28 free fermions in a polyomino of 13 squares

· A B · · ·
· C D · · ·
· E F G · ·
H I J K L M

A to M are unit squares. Spinless fermions fill the lowest 28 levels λₙ of the continuum −∇² in their union, which has hard walls. Bound each level and the total energy. Which level is sin πx sin πy?

Bounds are rounded outwards (lower ones down, upper ones up). Gaps and percentages come from the printed bounds.

With area 13, the Li–Yau bound on the sum is 2π×28²/13 ≥ 378.9. Cutting the region into rectangles, and freeing each side that isn't entirely wall, lowers every level. A rectangle's levels are π² times the sum of (half-waves/length)² along x and y:

piece | size | hard on | levels/π²
ABCD | 2×2 | left, right, top | (1/2)² + (1/4)² = 5/16; (1/2)² + (3/4)² = 13/16; 1 + (1/4)² = 17/16; 1 + (3/4)² = 25/16; (1/2)² + (5/4)² = 29/16; (3/2)² + (1/4)² = 37/16; 1 + (5/4)² = 41/16; (3/2)² + (3/4)² = 45/16; too high: (1/2)² + (7/4)² = 53/16
EFGIJK | 3×2 | bottom | 0 + (1/4)² = 1/16; (1/3)² + (1/4)² = 25/144; (2/3)² + (1/4)² = 73/144; 0 + (3/4)² = 9/16; (1/3)² + (3/4)² = 97/144; (2/3)² + (3/4)² = 145/144; 1 + (1/4)² = 17/16; 0 + (5/4)² = 25/16; 1 + (3/4)² = 25/16; (1/3)² + (5/4)² = 241/144; (4/3)² + (1/4)² = 265/144; (2/3)² + (5/4)² = 289/144; (4/3)² + (3/4)² = 337/144; 1 + (5/4)² = 41/16; (5/3)² + (1/4)² = 409/144; 0 + (7/4)² = 49/16; too high: (1/3)² + (7/4)² = 457/144
H | 1×1 | left, bottom, top | (1/2)² + 1 = 5/4; too high: (3/2)² + 1 = 13/4
LM | 2×1 | right, bottom, top | (1/4)² + 1 = 17/16; (3/4)² + 1 = 25/16; (5/4)² + 1 = 41/16; too high: (1/4)² + 2² = 65/16

Hard partitions raise every level:

piece | size | levels/π²
ABCD | 2×2 | (1/2)² + (1/2)² = 1/2; (1/2)² + 1 = 5/4; 1 + (1/2)² = 5/4; 1 + 1 = 2; (1/2)² + (3/2)² = 5/2; (3/2)² + (1/2)² = 5/2; 1 + (3/2)² = 13/4; (3/2)² + 1 = 13/4; (1/2)² + 2² = 17/4; 2² + (1/2)² = 17/4; too high: (3/2)² + (3/2)² = 9/2
EFGIJK | 3×2 | (1/3)² + (1/2)² = 13/36; (2/3)² + (1/2)² = 25/36; (1/3)² + 1 = 10/9; 1 + (1/2)² = 5/4; (2/3)² + 1 = 13/9; 1 + 1 = 2; (4/3)² + (1/2)² = 73/36; (1/3)² + (3/2)² = 85/36; (2/3)² + (3/2)² = 97/36; (4/3)² + 1 = 25/9; (5/3)² + (1/2)² = 109/36; 1 + (3/2)² = 13/4; (5/3)² + 1 = 34/9; (4/3)² + (3/2)² = 145/36; (1/3)² + 2² = 37/9; 2² + (1/2)² = 17/4; too high: (2/3)² + 2² = 40/9
H | 1×1 | 1 + 1 = 2; too high: 1 + 2² = 5
LM | 2×1 | (1/2)² + 1 = 5/4; 1 + 1 = 2; (3/2)² + 1 = 13/4; (1/2)² + 2² = 17/4; too high: 1 + 2² = 5

Crouzeix–Raviart levels μₙ on triangles of diameter at most h give 1/λₙ ≤ 1/μₙ + (0.1893h)² (Liu). This proves λ₃₀ ≥ 38.7, which lets the Lehmann–Goerisch method turn 29 piecewise polynomial Ritz functions into lower bounds. Level by level, there are four lower bounds and two upper ones:

n | ≥ cut | ≥ enclosing 6×4 box | ≥ Liu | ≥ Lehmann | ≤ Ritz | ≤ partitioned
1 | 0.61 | 0.89 | 2.48 | 2.4906 | 2.4907 | 3.57
2 | 1.71 | 1.71 | 4.19 | 4.2019 | 4.2020 | 4.94
3 | 3.08 | 2.74 | 5.94 | 5.9762 | 5.9763 | 6.86
4 | 5.00 | 3.08 | 7.50 | 7.5420 | 7.5421 | 10.97
5 | 5.55 | 3.56 | 9.48 | 9.5504 | 9.5506 | 12.34
6 | 6.64 | 4.93 | 10.90 | 10.9753 | 10.9754 | 12.34
7 | 8.01 | 5.00 | 11.42 | 11.4941 | 11.4942 | 12.34
8 | 9.93 | 5.82 | 11.57 | 11.6296 | 11.6297 | 12.34
9 | 10.48 | 6.64 | 12.62 | 12.6975 | 12.6977 | 14.26
10 | 10.48 | 6.85 | 14.53 | 14.6228 | 14.6230 | 19.74
11 | 10.48 | 7.47 | 14.89 | 14.9971 | 14.9972 | 19.74
12 | 12.33 | 8.01 | 16.96 | 17.0766 | 17.0767 | 19.74
13 | 15.42 | 9.32 | 17.68 | 17.8285 | 17.8287 | 19.74
14 | 15.42 | 9.93 | 19.29 | 19.4781 | 19.4783 | 20.02
15 | 15.42 | 10.14 | 19.60 | 19.7392 | 19.7393 | 23.31
16 | 15.42 | 10.48 | 22.09 | 22.3447 | 22.3448 | 24.68
17 | 16.51 | 10.96 | 23.08 | 23.3024 | 23.3026 | 24.68
18 | 17.88 | 12.33 | 24.04 | 24.2927 | 24.2929 | 26.60
19 | 18.16 | 12.33 | 24.39 | 24.6549 | 24.6551 | 27.42
20 | 19.80 | 12.40 | 25.55 | 25.8412 | 25.8416 | 29.89
21 | 22.82 | 14.05 | 26.90 | 27.2144 | 27.2148 | 32.08
22 | 23.09 | 14.25 | 27.71 | 28.0411 | 28.0415 | 32.08
23 | 25.29 | 15.42 | 30.11 | 30.4863 | 30.4873 | 32.08
24 | 25.29 | 15.69 | 30.99 | 31.3763 | 31.3775 | 32.08
25 | 25.29 | 15.90 | 31.92 | 32.3968 | 32.3977 | 37.29
26 | 27.75 | 16.51 | 32.80 | 33.2595 | 33.2612 | 39.76
27 | 28.03 | 16.72 | 34.10 | 34.5452 | 34.5492 | 40.58
28 | 30.22 | 17.88 | 35.72 | 36.3916 | 36.3983 | 41.95

Below, bracketing sums the cut and partitioned columns, and the finer Liu row and the last row sum theirs. The other rows are separate runs. Rows with a polynomial degree use Lehmann–Goerisch and Ritz, on meshes that are plain or graded towards the re-entrant corners. Liu's totals are compared with the last upper bound.

method | size | total ≥ | total ≤ | gap/upper | time
bracketing | 4 and 4 pieces | 426 | 634 | 33% | –
Liu, h = 0.35 | 584 edges | 476.6 | – | 14% | 70 ms
Liu, h = 0.088 | 9824 edges | 548.4 | – | 1.1% | 1.8 s
degree 2 | 169 functions | no bound, as Ritz value 29 is 41.72 | 585.4 | – | 10 ms
degree 3 | 409 functions | 524 | 557 | 5.9% | 40 ms
degree 3, graded | 715 functions | 532 | 556 | 4.3% | 70 ms
degree 5, graded | 2941 functions | 554.447 | 554.467 | 0.0036% | 0.3 s

The function sin πx sin πy vanishes on every grid line, so 2π² = 19.739… is an exact level. Only the enclosure of λ₁₅ contains it, so it is that level, and simple. It has 13 nodal domains, where Courant's theorem allows 15.